The transverse-field Ising model on a polyhedron of 10 triangles and 4 quadrilaterals, at Γ = 1

With Pauli matrices on 11 sites, H = C − Γ Σ Xᵢ and C = Σ J ZᵢZⱼ over 23 bonds:
J = 1 on the path 1–2–…–11, 1–4, 1–6, 1–10, 2–4, 2–6, 3–5, 3–6, 4–9, 5–8, 7–10, 7–11, 8–11, 9–11
Bound the lowest energy E₀.

Bounds are rounded outwards (lower ones down, upper ones up), and the values g(b) are rounded down before they are summed. Errors come from the printed bounds.

C is least, −13, in 12 configurations, such as {1,2,3,5,7,9} down, which frustrates 1–2, 2–3, 3–5, 8–11, 10–11. So −13 − 11×1 = −24 ≤ E₀ ≤ −13. Give each site half of its bonds' energy, of size at most ½Σ|J|. Xᵢ anticommutes with that, so E₀ ≥ −9×√(1² + 2²) − 2×√(1² + 2.5²) ≥ −25.510. That ignores frustration. Sharing out only 0.35C, and bounding the rest by C's minimum, E₀ ≥ −0.65×13 − 9×√(1² + 0.7²) − 2×√(1² + 0.875²) ≥ −22.094.

No off-diagonal element is positive, so E₀ ≥ min Hψ/ψ over configurations, for any ψ > 0 (Barta). Take ψ = r^(C/2) with r = 0.727. If flipping site i raises C by 2bᵢ, then Hψ/ψ = Σ g(bᵢ) with g(b) = −b/2 − 0.727ᵇ, which is at least −2.704 at b = 5, −2.28 at 4, −1.885 at 3, −1.529 at 2, −1.227 at 1, −1 at 0, −0.876 at −1, −0.893 at −2, −1.103 at −3, −1.58 at −4, −2.425 at −5. The worst configuration at each value of C:
C | configurations | down spins of the worst | Hψ/ψ
−13 | 12 | {1,2,3,5,7,9} | 2g(5) + 2g(4) + 4g(2) + 3g(0) ≥ −19.084
−9 | 52 | {1,5,7,9} | 4g(4) + 2g(2) + 2g(1) + g(0) + 2g(−2) ≥ −17.418
−7 | 76 | {2,4,8,10} | 2g(4) + g(3) + 3g(2) + 4g(0) + g(−3) ≥ −16.135
−5 | 270 | {4,6,8} | 2g(5) + g(4) + g(2) + 5g(0) + g(−2) + g(−4) ≥ −16.69
−3 | 356 | {4,8,10} | g(5) + 2g(4) + g(2) + 4g(0) + 2g(−2) + g(−5) ≥ −17.004
−1 | 296 | {1,7,9} | 3g(4) + g(2) + 2g(0) + 2g(−1) + g(−2) + 2g(−4) ≥ −16.174
1 | 392 | {1…5,7,8,9} | g(5) + 3g(2) + 2g(0) + 4g(−2) + g(−5) ≥ −15.288
3 | 216 | {4,6} | 2g(5) + 4g(0) + 2g(−2) + 3g(−4) ≥ −15.934
5 | 152 | {4,8} | g(5) + g(4) + 2g(0) + 5g(−2) + g(−4) + g(−5) ≥ −15.454
7 | 110 | {8,10} | 2g(4) + 3g(0) + 2g(−2) + 2g(−4) + 2g(−5) ≥ −17.356
9 | 44 | {2,4} | g(3) + g(2) + 2g(0) + 2g(−2) + g(−3) + 4g(−4) ≥ −14.623
11 | 46 | {1…9} | 2g(2) + 2g(0) + 2g(−2) + 3g(−4) + 2g(−5) ≥ −16.434
13 | 4 | {4} | g(5) + 5g(−2) + 4g(−4) + g(−5) ≥ −15.914
15 | 20 | {8} | g(4) + 4g(−2) + 4g(−4) + 2g(−5) ≥ −17.022
23 | 2 | {} | 9g(−4) + 2g(−5) ≥ −19.07
So Barta's bound is E₀ ≥ −19.084.

The eigenvector certifies −17.05437 ≤ E₀ ≤ −17.05436. It has mean X ≈ 0.52, and weight ≈ 0.71 on the 12 minima of C. Optimized Barta and Rayleigh bounds, with sizes counted after symmetry, and errors from that upper end relative to the 4.05436 that it gains below −13:
  log ψ ∝ C (1 parameter): −19.079 (50%) and −16.549 (12%)
  a weight per bond (9 parameters): −18.148 (27%) and −16.802 (6.2%)
  + ZᵢZⱼ at distance 2 (20 parameters, 0.1 s): −17.412 (8.8%) and −16.977 (1.9%)
  + all ZᵢZⱼ (24 parameters, 0.1 s): −17.334 (6.9%) and −16.993 (1.5%)
  + any function of each bᵢ (37 parameters, 0.2 s): −17.146 (2.3%) and −17.025 (0.72%)
Minimizing ⟨H⟩ subject only to ⟨O†O⟩ ≥ 0 needs no enumeration. It gives −17.605 (14%; 78 moments) with O spanned by 1 and single Paulis, −17.589 (13%; 194 moments) with bond ZZ too and −17.087 (0.81%; 1398 moments, 2 s) with all bond strings.

The two simple lower bounds at other fields, each retuned, with wC shared out among the sites and the rest bounded by C's minimum:
Γ | w | anticommutation ≥ | r | Barta ≥ | E₀ ≤
0.25 | 0.1 | −15.29 | 0.541 | −14.11 | −13.70
3 | 1 | −40.27 | 0.8661 | −37.31 | −34.72
10 | 1 | −112.40 | 0.953 | −111.56 | −110.54